Young-diagram inequalities for an SU(4) strip with three sites, two triangles and two squares per cell

For each n ∈ ℤ, the sites aₙ, bₙ and cₙ have four states (colours), P swaps two sites, and

H = Σₙ [P(aₙ, bₙ) + P(aₙ, cₙ) + P(cₙ, bₙ₊₁) + P(aₙ, aₙ₊₁) + P(bₙ, bₙ₊₁) + P(bₙ, aₙ₊₁)].

Bound the ground-state energy per cell, e, in exact rationals.

Bounds are rounded outwards (lower ones down, upper ones up), but values after ≈ are rounded to the nearest. The gap and percentages come from the printed bounds.

Averaged over n, let x = ⟨P(aₙ, bₙ)⟩, y = ⟨P(aₙ, cₙ) + P(cₙ, bₙ₊₁)⟩/2, z = ⟨P(aₙ, aₙ₊₁) + P(bₙ, bₙ₊₁)⟩/2 and u = ⟨P(bₙ, aₙ₊₁)⟩, so that e = x + 2y + 2z + u. A block here is two groups of sites, with one coupling inside each and one between them. The sum P(A) of all swaps in a group equals Σ(column − row) over the boxes of its Young diagram, which has at most four rows and is written by row lengths. The swaps across are P(A; B) = P(A ∪ B) − P(A) − P(B), and α⊗β → γ gives the diagrams of A, B and A ∪ B. A block's lowest level, averaged over its images under the lattice's symmetries, is a linear inequality on the means, and a linear program combines these.

Single bonds give x ≥ −1, y ≥ −1, z ≥ −1 and u ≥ −1, so e ≥ −1 − 2 − 2 − 1 = −6. Such blocks of three or four gain nothing in x, y, z and u alone.

Blocks of five sites:
- P(b₁, c₁, a₂; a₁, b₂) is least for [21]⊗[11] → [2111], at −5 − 0 + 1 = −4, so x + y + z ≥ −2 (the last optimum had −3).
- P(a₁, b₁, c₂, a₃; a₂) is least for [211]⊗[1] → [2111], at −5 + 2 = −3, so y + 2z + u ≥ −3 (was −4).
Then e = (x + y + z) + (1/2)y + (1/2)(y + 2z + u) + (1/2)u ≥ −2 − 1/2 − 3/2 − 1/2 = −9/2 = −4.5. An optimal point is x = −1/2, y = −1, z = −1/2, u = −1.

Blocks of six sites:
- P(a₁, b₁, b₂, c₂, a₃; a₂) is least for [221]⊗[1] → [2211], at −5 + 2 = −3, tied with [311]⊗[1] → [3111], so x + y + 2z + u ≥ −3 (was −7/2).
Then e = (x + y + 2z + u) + y ≥ −3 − 1 = −4. An optimal point is x = −4/5, y = −1, z = −1/5, u = −4/5.

Bring in the uncoupled p = ⟨P(bₙ, cₙ) + P(cₙ, aₙ₊₁)⟩/2 and q = ⟨P(aₙ, bₙ₊₁)⟩, which must cancel in the end:
- P(a₁, b₁, c₁, a₂, a₃; b₂) is least for [221]⊗[1] → [2211], at −5 + 2 = −3, tied with [311]⊗[1] → [3111], so x + y + z + u + q ≥ −3.
- 2P(b₁, c₁, a₂; a₁, b₂) − P(a₁, b₂) is least for [111]⊗[2] → [2111], at 2(−5 + 3 − 1) − 1 = −7, tied with [21]⊗[11] → [2111] and [21]⊗[2] → [221], so 4x + 4y + 4z − q ≥ −7.
- P(a₁, b₁, c₁, a₃; a₂, b₂) is least for [211]⊗[2] → [2211], at −5 + 2 − 1 = −4, tied with [22]⊗[11] → [2211], [22]⊗[2] → [222] and [31]⊗[11] → [3111], so y + 3z + 2u + p + q ≥ −4.
- 2P(c₁, a₂; a₁) − P(c₁, a₂) is least for [11]⊗[1] → [111], at 2(−3 + 1) − (−1) = −3, tied with [2]⊗[1] → [21], so 2y + 2z − p ≥ −3.
- 2P(a₁, b₂; c₁) − P(a₁, b₂) is least for [11]⊗[1] → [111], at 2(−3 + 1) − (−1) = −3, tied with [2]⊗[1] → [21], so 4y − q ≥ −3.
Then e = (12/17)(x + y + 2z + u) + (3/17)(x + y + z + u + q) + (1/34)(4x + 4y + 4z − q) + (1/17)(y + 3z + 2u + p + q) + (1/17)(2y + 2z − p) + (7/34)(4y − q) ≥ −36/17 − 9/17 − 7/34 − 4/17 − 3/17 − 21/34 = −66/17 ≈ −3.8824. An optimal point is x = −8/17, y = −15/17, z = −9/17, u = −10/17, p = 3/17, q = −9/17.

All two-group blocks of up to six among seven consecutive sites (ordered a₁, b₁, c₁, a₂, …), with 12 unknowns, give e ≥ −3.8448 from 11 inequalities, a separate certificate that is not printed. The uncoupled p and q were picked with hindsight, by trying subsets of the means in this program's certificate.

From above, take products of antisymmetrized blocks. A swap is −1 inside one, and between blocks its mean is the chance of equal colours. Periods of 1, 2, 3 and 4 cells were searched.
- Single sites, repeated every two cells: give colour 1 to a₁, c₂, colour 2 to b₁, c₁, colour 3 to a₂ and colour 4 to b₂. Then x = 0, y = 0, z = 0 and u = 0, so e ≤ 0.
- Pairs, repeated every two cells: antisymmetrize a₁b₁ in colours {1, 2}, c₁b₂ in colours {3, 4} and a₂c₂ in colours {3, 4}. Then x = (−1 + 1/2)/2 = −1/4, y = (2×0 − 2×1)/4 = −1/2, z = 0 and u = 0, so e ≤ −5/4 = −1.25.
- Up to four sites, repeated every four cells: antisymmetrize a₁b₁c₁a₂ in a singlet, b₂c₂a₃b₃ in a singlet and c₃a₄b₄c₄ in a singlet. Then x = (−3×1 + 1/4)/4 = −11/16, y = (−4×1 + 4×1/4)/8 = −3/8, z = (−2×1 + 6×1/4)/8 = −1/16 and u = (−2×1 + 2×1/4)/4 = −3/8, so e ≤ −31/16 = −1.9375.

Numerically, weighted clusters of 8 sites certify e ≥ −3.497 (0.9 s for the best cluster tried), and a matrix-product state of bond dimension 32 certifies e ≤ −2.621 (7 s). The gap between the rational bounds −3.8448 (from all two-group blocks) and −31/16 is 1.91, about 46% of the best upper bound's depth below the infinite-temperature energy of 1.5.

The matrix-product state has x = −0.510, y = −0.417, z = −0.280, u = −0.717, p = 0.420 and q = 0.244 (uncertified).

With coupling J on the u bonds, e = x + 2y + 2z + Ju. Leaving out the uncoupled pairs, the inequalities above give:

J | optimal x, y, z, u | e ≥
0 to 1 | 0, −1, −1, 0 | −4
1 to 4 | −3/5, −1, −1/5, −1 | −3 − J